Eleven neutrons in the 0i13/2 shell with an attraction in J = 12 pairs alone: bounds on the lowest I = 13/2 level

Eleven neutrons occupy one j = 13/2 orbit, a finite basis of 14 states. In MeV,
H = −n₁₂,
where n_J counts the pairs of angular momentum J = 0, 2, …, 12. The lowest level thus has as many J = 12 pairs as its quantum numbers permit. Bound E, the lowest of the two levels with total spin I = 13/2.

Bounds are rounded outwards (lower ones down, upper ones up), and the certificate's collected terms down. Gaps and percentages come from the printed numbers.

⟨H⟩ depends only on the mean n_J ≥ 0, so minimizing it under any conditions that every state obeys bounds E from below. There are 11·10/2 = 55 pairs, so E ≥ 55·(−1) = −55. Written as a sum over pairs, I² fixes X = 6 n₂ + 20 n₄ + 42 n₆ + 72 n₈ + 110 n₁₀ + 156 n₁₂ at I(I + 1) + 11·9·j(j + 1) = 195/4 + 19305/4 = 4875. These sum rules give −31.250, at n₀ = 95/4 and n₁₂ = 125/4.

The square of the rank-k multipole operator (k = 2, …, 13) can't be negative. Recoupled into pairs, it is G_k = 11 + 2 Σ R_k(J) n_J ≥ 0, with R_k(J) = −14{13/2 13/2 J; 13/2 13/2 k} (a 6j symbol). The three holes form pairs too. In a channel of w = 2J + 1 states, reordering the operators counts h_J = n_J + w(1 − 2·11/14) ≥ 0 of them, so n₀ ≥ 4/7, n₂ ≥ 20/7, n₄ ≥ 36/7, n₆ ≥ 52/7, n₈ ≥ 68/7, n₁₀ ≥ 12 and n₁₂ ≥ 100/7. With v particles unpaired (the seniority), the quasi-spin Casimir gives n₀ = (11 − v)(5 − v)/28. The levels divide into 1 with v = 1 and 1 with v = 3, so n₀ ≤ 10/7.

Of these 20 inequalities the minimum violates twelve. Each step imposes the violated one that raises the bound most. Only the closest runners-up are named, and bounds come from the unrounded minima.
1. Imposing n₁₀ ≥ 12 gives E ≥ −22.789, at n₀ ≈ 20.21, n₁₀ = 12 and n₁₂ ≈ 22.79. In its place, G₃ (which was −59) would give −25.978, n₈ ≥ 68/7 would give −26.767 and G₁₃ (which was −37) would give −26.834.
2. G₃ = 11 − (48620 n₀ + 31603 n₂ + 2105 n₄ − 19994 n₆ − 16654 n₈ + 10725 n₁₀ + 17303 n₁₂)/24310 is −50.9 there. Imposing G₃ ≥ 0 gives E ≥ −18.150, at n₄ ≈ 14.55, n₆ ≈ 10.30, n₁₀ = 12 and n₁₂ ≈ 18.15. In its place, n₈ ≥ 68/7 would give −18.305, G₁₃ (which was −29) would give −19.838 and n₆ ≥ 52/7 would give −20.789.
3. Imposing n₈ ≥ 68/7 gives E ≥ −16.008, at n₄ ≈ 16.70, n₆ ≈ 0.582, n₈ = 68/7, n₁₀ = 12 and n₁₂ ≈ 16.01. In its place, G₄ (which was −16) would give −16.604.
4. Imposing n₆ ≥ 52/7 gives E ≥ −15.458, at n₂ ≈ 5.41, n₄ ≈ 4.99, n₆ = 52/7, n₈ = 68/7, n₁₀ = 12 and n₁₂ ≈ 15.46. In its place, G₆ (which was −12) would give −15.628.
5. Imposing n₀ ≥ 4/7 gives E ≥ −15.450, at n₀ = 4/7, n₂ ≈ 4.516, n₄ ≈ 5.321, n₆ = 52/7, n₈ = 68/7, n₁₀ = 12 and n₁₂ ≈ 15.449. In its place, n₄ ≥ 36/7 would give −15.454.
Now all 20 hold. For a certificate, subtract the conditions with rounded multipliers, collect terms, and give all 55 pairs the lowest coefficient:
H ≥ H − 0.657 h₁₀ − 0.08056 G₃ − 0.3009 h₈ − 0.08038 h₆ − 0.0145 h₀ + 0.006983 (X − 4875)
≥ −23.51587 + 0.14662 n₀ + 0.14662 n₂ + 0.14663 n₄ + 0.14664 n₆ + 0.14668 n₈ + 0.14667 n₁₀ + 0.14668 n₁₂
≥ −23.51587 + 55·0.14662 ≥ −15.452. The unrounded certificate, which isn't printed, proves the stronger −15.450.
Leaving out one group at a time, the linear program falls to −16.929 without the hole pairs and to −15.500 without the odd-rank G_k, and can spare seniority or the even-rank G_k.

Trial states in this sector bound E from above. The one of seniority 1, with n_J ≈ 1.43, 2.98, 5.36, 7.74, 10.12, 12.50, 14.88, gives E ≤ −14.880. One of greatest G₂, with n_J ≈ 1.15, 2.86, 6.13, 7.83, 9.75, 12.01, 15.28, gives E ≤ −15.279. The best I = 13/2 vector in 14 determinants (30 ms), with n_J ≈ 1.08, 2.86, 6.22, 7.82, 9.73, 12.00, 15.29, gives E ≤ −15.285. The best vector's excess of 0.167 MeV over −15.452 comes from the certificate's terms (multiplier times value in the unrounded state), led by 0.08056·1.49 for G₃ (72%), 0.08038·0.388 for h₆ (19%), 0.0145·0.510 for h₀ (4%) and 0.3009·0.0143 for h₈ (3%).

For O of the form a†a†a† (T1) or a†a†a (T2), the three-body terms of O†O + OO† ≥ 0 cancel, which leaves 34 matrix conditions on the n_J, of size ≤ 7. Step 5 violates six, above all T2 at rank 7/2. That one implies −116 n₀ − 98 n₂ + 75 n₄ + 80 n₆ + 20 n₈ + 14 n₁₀ − 56 n₁₂ ≥ 0, where step 5 has −18, and this cut alone gives −15.446. With all 34, a minimum (uncertified) has n_J ≈ 0.92, 3.73, 5.79, 7.43, 9.71, 12.00, 15.42.
conditions | E ≥ | gap | time
sum rules | −31.250 | 1597% | <1 ms
linear program | −15.450 | 17% | 3 ms
+ T1 | −15.450 | 17% | 30 ms
+ T2 | −15.420 | 14% | 70 ms
Gaps to the upper bound are shares of the 1 MeV spread of the pair energies. So −15.420 ≤ E ≤ −15.285 MeV, with the lower bound from the T2 row, whose own certificate isn't printed.

Nearby spins have these numbers of levels, two lower bounds and upper bound.
I | levels | linear program | + T1, T2 | E ≤
5/2 | 1 | −15.17 | −15.12 | −14.28
7/2 | 1 | −15.22 | −15.18 | −14.28
9/2 | 2 | −15.29 | −15.25 | −14.28
11/2 | 2 | −15.36 | −15.33 | −15.28
13/2 | 2 | −15.45 | −15.42 | −15.28
15/2 | 2 | −15.56 | −15.53 | −15.28
17/2 | 2 | −15.68 | −15.64 | −15.28
19/2 | 1 | −15.81 | −15.77 | −15.27
A further trial vector, of unrestricted spin, puts the ground state at or below −16.56. Run on all 15 possible spins, listed or not, the linear program leaves I = 29/2 or 33/2 for it, the least bound among the rest being −16.45 at I = 27/2. Adding T1 and T2 proves that I = 33/2, the least bound among the rest being −16.45 at I = 27/2, where only the linear program was run.